Ising network of six spins with a mode that stretches one bond and shortens another

With Pauli matrices X, Y, Z, and no cut-off on the quanta, whose energy is the unit,
H = h + a†a + gV(a + a†), g = 0.8,
h = 0.25(X₁ + X₂ + X₃ + X₄ + X₅ + X₆) + 0.25(Z₁Z₂ + Z₂Z₃ + Z₂Z₄ + Z₂Z₅ + Z₂Z₆ + Z₃Z₄ + Z₃Z₅ + Z₄Z₅ + Z₄Z₆),
V = Z₂Z₆ − Z₃Z₄.
Enclose the lowest energy E.

Bounds are rounded outwards (lower ones down, upper ones up). Gaps come from the printed numbers.

h has the lowest level −1.864. With |A|² = A†A, dropping |a + gV|² leaves h − 0.64V² ≥ −3.729, where
V² = 2 − 2Z₂Z₃Z₄Z₆.
The bound ignores the commutators
C = [h, V] = −0.5i(Y₂Z₆ + Z₂Y₆ − Y₃Z₄ − Z₃Y₄),
D = [V, C] = −X₂ − X₃ − X₄ − X₆,
C†C = 1 + 0.5(X₂X₆ + X₃X₄) − 0.5(Y₂Y₃Z₄Z₆ + Y₂Z₃Y₄Z₆ + Z₂Y₃Z₄Y₆ + Z₂Z₃Y₄Y₆).

Eigenstates have ⟨[H, Va]⟩ = ⟨(C − V)a − gV²⟩ = 0. Adding cg times this and its adjoint turns the square into |a + g(1 − c)V − gcC|², and leaves h − g²[(1 + c²)V² − c(1 − c)D + c²C†C]. Its lowest level, a lower bound on E for any c, is at least −3.698 at c = 0.03, −3.683 at 0.05, −3.663 at 0.1, −3.667 at 0.15 and −3.695 at 0.2 (near the best of eleven values tried, 20 ms in all). For c = 0.1 the operator is
h − 0.6464V² + 0.0576D − 0.0064C†C = −1.2992 + 0.25(X₁ + X₅) + 0.1924(X₂ + X₃ + X₄ + X₆) + 0.25(Z₁Z₂ + Z₂Z₃ + Z₂Z₄ + Z₂Z₅ + Z₂Z₆ + Z₃Z₄ + Z₃Z₅ + Z₄Z₅ + Z₄Z₆) − 0.0032(X₂X₆ + X₃X₄) + 0.0032(Y₂Y₃Z₄Z₆ + Y₂Z₃Y₄Z₆ + Z₂Y₃Z₄Y₆ + Z₂Z₃Y₄Y₆) + 1.2928Z₂Z₃Z₄Z₆.

The adiabatic bound works with the coordinate q = (a + a†)/2 instead. The zero-point energy of an oscillator of frequency κ gives a†a ≥ (1 − κ²)q² − (1 − κ)/2, and what is left can be minimized at each q. The lowest level of h + 1.6qV is concave in q, so it lies above its chords, and its slope is at most 3.2 in size. At q = −2, −1.75, …, 2 it is at least −7.396, −6.602, −5.809, −5.019, −4.234, −3.46, −2.712, −2.073, −1.865, −2.149, −2.764, −3.492, −4.255, −5.034, −5.82, −6.61, −7.403. With κ = 0.1 the worst piece is −1.08 − 3.16q + 0.99q² − 0.45, at q ≈ 1.596, so E ≥ −4.052. A finer and wider grid gives −4.051 at κ = 0.1, and a coherent state at q = 1.5625 gives E ≤ −3.575.

Ritz gives −2.429 with 1 quantum, −2.891 with 2, −3.382 with 4 and −3.5776 with 8. From below, E ≥ x if every 64×64 pivot Fₙ = h + n − x − (n + 1)g²VFₙ₊₁⁻¹V is positive, where a completed square shows Fₙ ≥ n/2 for large n. With that and Ritz at 26 quanta, E is in [−3.5828558, −3.5828557] (0.2 s). Relative to the shift from h's level (≈ 1.72) the gaps are 8.5% (square), 4.7% (commutator) and 27% (adiabatic).

uncertified means | h | V² | D | C†C
lowest level at c = 0 | −1.38 | 3.68 | 1.84 | 0.52
at c = 0.1 | −1.28 | 3.81 | 1.37 | 0.45
Ritz state, with ⟨a†a⟩ ≈ 2.5 | −1.10 | 3.93 | 0.62 | 1.48

As g varies, with the lower bounds on the left:
g | square | commutator (c) | adiabatic (κ) | E | coherent state
0.2 | −1.928 | −1.912 (0.25) | −1.957 (0.85) | [−1.897, −1.896] | −1.865
0.4 | −2.176 | −2.116 (0.25) | −2.260 (0.4) | [−2.042, −2.041] | −1.898
0.6 | −2.751 | −2.667 (0.2) | −2.965 (0.2) | [−2.550, −2.549] | −2.509
0.8 | −3.729 | −3.663 (0.1) | −4.051 (0.1) | [−3.583, −3.582] | −3.575
1.2 | −6.808 | −6.777 (0.05) | −7.231 (0.05) | [−6.743, −6.742] | −6.740
1.6 | −11.246 | −11.229 (0.03) | −11.710 (0) | [−11.211, −11.210] | −11.207